A spin-6 Bose gas with collision energies 1, 2, 2, 6, 1, 0, 2: bounds for all particle numbers

N bosons of spin f = 6 share one spatial mode, so each has 13 states. With n_F the number of pairs of total spin F = 0, 2, 4, 6, 8, 10, 12,
H = n₀ + 2 n₂ + 2 n₄ + 6 n₆ + n₈ + 2 n₁₂.
Bound the ground-state energy E_N for every N, and the energy per pair e = lim 2E_N/N².

Bounds are rounded outwards (lower ones down, upper ones up), and the certificate's constant and x_F terms down. Gaps and percentages come from the printed numbers.

The energy per pair is linear in the fractions x_F of pairs with each F, and any condensate bounds it from above. In one Zeeman state the x_F are squared Clebsch–Gordan coefficients, and the energies are about 2 for |6⟩, 1.043 for |5⟩, 1.158 for |4⟩, 2.460 for |3⟩, 2.066 for |2⟩, 2.005 for |1⟩ and 1.916 for |0⟩. The lowest has x = (0, 0, 0, 0, 0, 11/23, 12/23) and the energy 24/23. Among all superpositions of two Zeeman states, the following have the two lowest interior minima. The state √p |6⟩ + √(1 − p) |4⟩ has 2 p² + (3543/3059) (1 − p)² + (44/23) p(1 − p), which is at most 1.126 at p = 0.162. The state √p |6⟩ + √(1 − p) |2⟩ has at most 2 p² + 2.0663 (1 − p)² + (2152/3059) p(1 − p), which is at most 1.193 at p = 0.51. A search over all 13 amplitudes finds nothing below the best of these, so e ≤ 1.044, with x ≈ (0, 0, 0, 0, 0, 0.478, 0.522).

For k = 1, …, 12, the rank-k multipole's square, N + 2 Σ R_k(F) n_F with the 6j symbol R_k(F) = 13{6 6 F; 6 6 k}, isn't negative. So G_k = Σ R_k(F) x_F ≥ −1/(N − 1), which tends to 0. Minimizing over the x_F under such conditions bounds e from below. Start from e ≥ 0 at x₁₀ = 1, and each time impose the violated one that gains most. Bounds come from the unrounded minima.
1. G₃ = (−308 x₀ − 184 x₂ + 19 x₄ + 140 x₆ + 58 x₈ − 132 x₁₀ + 121 x₁₂)/308 is −3/7 there. Imposing G₃ ≥ 0 gives e ≥ 0.694, at x₈ = 66/95 and x₁₀ = 29/95. In its place, G₂ (which was −0.36) would give 0.263 and G₄ (which was −0.034) would give 0.032.
2. G₂ = (770 x₀ + 609 x₂ + 280 x₄ − 105 x₆ − 370 x₈ − 275 x₁₀ + 484 x₁₂)/770 is −31/70 there. Imposing G₂ ≥ 0 gives e ≥ 0.952, at x₈ ≈ 0.182, x₁₀ ≈ 0.433 and x₁₂ ≈ 0.385. In its place, G₆ (which was −0.11) would give 0.810, G₅ (which was −0.021) would give 0.727 and G₁ (which was −0.0048) would give 0.697.
All 12 now hold. As Σ x_F = 1,
x₀ + 2 x₂ + 2 x₄ + 6 x₆ + x₈ + 2 x₁₂ ≥ 0.9512 + 1.74 G₃ + 0.581 G₂ + 1.2078 x₀ + 1.6287 x₂ + 0.7301 x₄ + 4.3371 x₆,
so for every N, 0.9512 N(N − 1) − 2.321 N ≤ 2E_N ≤ (24/23) N(N − 1). This certificate is rounded. The unrounded one, which isn't printed, proves the stronger 0.952.

Unrounded, the best condensate has, for k ≤ 8, G₁ ≈ 0.60, G₂ ≈ 0.16, G₃ = 0, G₄ ≈ 0.092, G₅ ≈ 0.21, G₆ ≈ 0.21, G₇ ≈ 0.14, G₈ ≈ 0.061. With its energy rounded up to 1.044, the excess of 0.0928 over 0.9512 comes from the certificate's terms (multiplier times value in the unrounded state), led by 0.581·0.157 for G₂ (98%). The other 2% is rounding.

Any q of the bosons have at least the q-particle ground energy, so that energy per pair also bounds e. It can be taken for the plain H, or after subtracting the best multiples of the G_k.
q | levels | e ≥, plain | e ≥, with G_k | gap | time
2 | 7 | 0.000 | 0.952 | 11% | 2 ms
3 | 25 | 0.521 | 0.952 | 11% | 60 ms
4 | 86 | 0.695 | 0.952 | 11% | 0.1 s
6 | 676 | 0.834 | 0.952 | 11% | 0.9 s
Gaps are shares of 174/91 − 1.044, the gain over the mean pair energy. So 0.952 ≤ e ≤ 1.044, with the lower bound from the unrounded certificate. With the energy capped at that upper bound, the linear program proves that the optimal condensate has x₀ ≤ 0.039 and a spin per boson, √(42 G₁), of 3.09 to 5.01.

At finite N, the bounds on E_N are:
N | ≥ (same certificate) | ≥ (linear program at this N) | ≤ (diagonalization) | ≤ (condensate)
4 | 1.0 | 1.0 | 4.2 | 6.3
5 | 3.7 | 3.7 | 7.9 | 10.5
6 | 7.3 | 7.3 | 12.6 | 15.7
8 | 17.3 | 17.3 | 25.1 | 29.3
9 | 23.7 | 23.8 | 32.9 | 37.6